Order of two Bloch levels at Γ in a rectangular lattice with plane group p2gg

A particle in the infinite continuum has H = −∇² + V, with

V = −0.8 C₁ + 1.5 C₂
C₁ = sin 2x sin y
C₂ = sin x sin 2y

The coordinates are the phases bᵢ·r of the cell's reciprocal basis, so ∇² = ∂x² + 1.5∂y², with energies in units of ħ²b₁²/2m. Reciprocal vectors G = (h, j) have integer entries, and |G|² = h² + 1.5j².

At Bloch vector k = (0, 0), sector A is odd under (x, y) → (−x + π, y + π) and (x + π, −y + π). Sector B is odd under (−x, −y) and (x + π, −y + π). Bound their lowest levels, E_A and E_B, and Δ = E_B − E_A.

Bounds are rounded outwards (lower ones down, upper ones up). Percentages, and bounds on Δ for this V, come from the printed numbers.

Term by term V ≥ −(0.8×1 + 1.5×1) = −2.3, and subdividing the cell proves V ≥ v = −1.82.

Sector A has symmetrized waves of kinetic energy 1, 1.5, 2.5, …, of which eleven are needed.

function | kinetic energy t | mean square
f₁ = cos x | 1 | 1/2
f₂ = cos y | 1.5 | 1/2
f₃ = sin x sin y | 2.5 | 1/4
f₄ = cos 2x cos y | 5.5 | 1/4
f₅ = cos x cos 2y | 7 | 1/4
f₆ = cos 3x | 9 | 1/2
f₇ = sin 2x sin 2y | 10 | 1/4
f₈ = sin 3x sin y | 10.5 | 1/4
f₉ = cos 3y | 13.5 | 1/2
f₁₀ = cos 3x cos 2y | 15 | 1/4
f₁₁ = cos 2x cos 3y | 17.5 | 1/4

C₁f₁ = (1/2) f₃ + (1/2) f₈
C₂f₁ = (1/2) f₇
Vf₁ = −0.4 f₃ + 0.75 f₇ − 0.4 f₈
C₁f₃ = (1/4) f₁ − (1/4) f₅ − (1/4) f₆ + (1/4) f₁₀
C₂f₃ = (1/4) f₂ − (1/4) f₄ − (1/4) f₉ + (1/4) f₁₁
Vf₃ = −0.2 f₁ + 0.375 f₂ − 0.375 f₄ + 0.2 f₅ + 0.2 f₆ − 0.375 f₉ − 0.2 f₁₀ + 0.375 f₁₁

So f₁ has energy θ = 1, and squared couplings (after normalization) w₃ = 0.4²/2 = 0.08, w₇ = 0.75²/2 = 0.28125 and w₈ = 0.4²/2 = 0.08. Orthogonal to f₁ and f₃, H ≥ t + v ≥ 1.5 − 1.82 = −0.32. So E = −0.43 is a lower bound if the Schur complement of H − E on f₁ and f₃ is nonnegative. Each other function lowers that by at most the product of its couplings over t + v − E, which leaves 1/2 × [[a, b], [b, c]], with
a = 1.43 − 0.28125/8.61 − 0.08/9.11 ≥ 1.388
c = 1.465 − 0.140625/0.11 − 0.0703125/4.11 − 0.02/5.61 − 0.04/7.61 − 0.140625/12.11 − 0.02/13.61 − 0.0703125/16.11 ≥ 0.143
b = −0.2
As a > 0 and ac ≥ b², E_A ≥ −0.43. From above, f₁ + u f₃ has energy (1 − 0.4 u + 1.25 u²)/(1 + 0.5 u²), and u = 0.26 gives E_A ≤ 0.95.

Sector B starts at t = 1, 2.5, 5.5, …, of which eight are needed.

function | t | mean square
g₁ = sin x | 1 | 1/2
g₂ = cos x sin y | 2.5 | 1/4
g₃ = sin 2x cos y | 5.5 | 1/4
g₄ = sin 2y | 6 | 1/2
g₅ = cos 2x sin 2y | 10 | 1/4
g₆ = cos 3x sin y | 10.5 | 1/4
g₇ = sin 2x cos 3y | 17.5 | 1/4
g₈ = sin x cos 4y | 25 | 1/4

C₁g₁ = (1/2) g₂ − (1/2) g₆
C₂g₁ = (1/2) g₄ − (1/2) g₅
Vg₁ = −0.4 g₂ + 0.75 g₄ − 0.75 g₅ + 0.4 g₆
C₁g₄ = (1/2) g₃ − (1/2) g₇
C₂g₄ = (1/2) g₁ − (1/2) g₈
Vg₄ = 0.75 g₁ − 0.4 g₃ + 0.4 g₇ − 0.75 g₈

Here θ = 1, and w₂ = 0.4²/2 = 0.08, w₄ = 0.75² = 0.5625, w₅ = 0.75²/2 = 0.28125 and w₆ = 0.4²/2 = 0.08. Keeping g₁ and g₄, with E = 0.47 below 2.5 − 1.82:
a = 0.53 − 0.08/0.21 − 0.28125/7.71 − 0.08/8.21 ≥ 0.1028
c = 5.53 − 0.08/3.21 − 0.08/15.21 − 0.28125/22.71 ≥ 5.4874
b = 0.75
As a > 0 and ac ≥ b², E_B ≥ 0.47. From above, g₁ + u g₄ has energy (1 + 1.5 u + 6 u²)/(1 + u²), and u = −0.15 gives E_B ≤ 0.890.

So far −0.48 ≤ Δ ≤ 1.32, which leaves the order open. Now let P project on a sector's n functions of least kinetic energy, listed above or not. Ritz's upper bound ignores the rest. Schur's lower bound keeps the couplings to them, but lowers V to −1.82 among them. Aronszajn's lowers W = V + 1.82 ≥ 0 to WP(PWP)⁻¹PW, and also bounds the second level, which Temple's inequality needs.

sector | n | Ritz (upper) | Schur | Aronszajn | Temple | (upper − best lower)/splitting | time
A | 1 | 1.00 | −0.33 | −0.33 | no bound | 1768% | 3 ms
A | 3 | 0.927 | 0.864 | 0.867 | −0.362 | 80% | 4 ms
A | 7 | 0.888 | 0.874 | 0.874 | 0.573 | 19% | 4 ms
A | 17 | 0.876606 | 0.876555 | 0.876556 | 0.873022 | 0.066% | 4 ms
A | 38 | 0.87655868 | 0.87655866 | 0.87655866 | 0.87655755 | 2.7×10⁻⁵% | 7 ms
B | 1 | 1.00 | 0.45 | 0.51 | −76.07 | 651% | 4 ms
B | 3 | 0.95 | 0.73 | 0.76 | 0.34 | 253% | 3 ms
B | 7 | 0.812 | 0.799 | 0.799 | 0.748 | 17% | 4 ms
B | 17 | 0.801357 | 0.801321 | 0.801321 | 0.800752 | 0.048% | 5 ms
B | 38 | 0.80132311 | 0.80132309 | 0.80132309 | 0.80132292 | 2.7×10⁻⁵% | 6 ms

Hence −0.07523559 ≤ Δ ≤ −0.07523555, and B is lower. Among all the levels at this k (uncertified), E_A is band 3 and E_B is band 2.

First-order perturbation theory gives Δ = 0, missing the splitting. Second order gives 1 − 0.08/1.5 − 0.28125/9 − 0.08/9.5 ≈ 0.9070 for A, which is provably too high, by about 40% of |Δ|. For B it gives 1 − 0.08/1.5 − 0.5625/5 − 0.28125/9 − 0.08/9.5 ≈ 0.7945, which is provably too low, by about 9.1% of |Δ|.

By Hellmann–Feynman, ⟨C⟩ is a level's slope in that term's amplitude. Every term has mean 0 in f₁ and g₁. The means in the converged states are uncertified, and the last column is proved.

term | mean in state A | in state B | Δ without the term
C₁ | 0.20 | 0.14 | [−0.110, −0.109]
C₂ | −0.10 | −0.18 | [−0.000001, 0.000001]